Bound states of a waveguide link with two leads

· · · A · ↑
· · B C D E
· F G · H ·
← I · · J K
· · · · L ·

The lettered columns are 1, 2, 1, 1 and 2 wide, and the rows, from the top, 1, 1, 1, 1 and 2 high. Each arrow continues its row or column to infinity. With hard walls, bound the eigenvalues λₙ of −∇² below the continuum.

Bounds are rounded outwards (lower ones down, upper ones up).

The leads are 1 and 2 wide, so the continuum's edge is π²/4 = 2.467401. Cutting off the leads and separating these pieces, with Neumann conditions on all sides that aren't entirely wall, can only lower any level that lies below the edge:

piece | size | hard on | levels/π²
AC, FI | 1×2 | bottom, top | too high: 0 + (1/2)² = 1/4
BG | 2×2 | bottom, top | too high: 0 + (1/2)² = 1/4
D | 1×1 | top | too high: 0 + (1/2)² = 1/4
E | 2×1 | right, bottom | too high: (1/4)² + (1/2)² = 5/16
HJL | 1×4 | left, bottom | too high: (1/2)² + (1/8)² = 17/64
K | 2×1 | right, bottom, top | too high: (1/4)² + 1 = 17/16

No value is below 1/4, which already rules out such a level.

Cut each lead off. A hard wall at the cut raises the levels. A Robin wall with the coefficient κ = √(t − ε), where t is that lead's threshold, can only lower any level that lies below the energy ε. With ε at the edge, finite elements (Lehmann–Goerisch from below, Ritz from above) bracket the count:

lead kept, in widths | Robin levels ≥ | hard levels ≤ | count | time
0 | 4.354 | 4.465 | 0 | 0.3 s
1/2 | 3.008 | 4.463 | 0 | 0.3 s
3/2 | 2.611 | 3.045 | 0 | 0.2 s

So no level lies below the edge.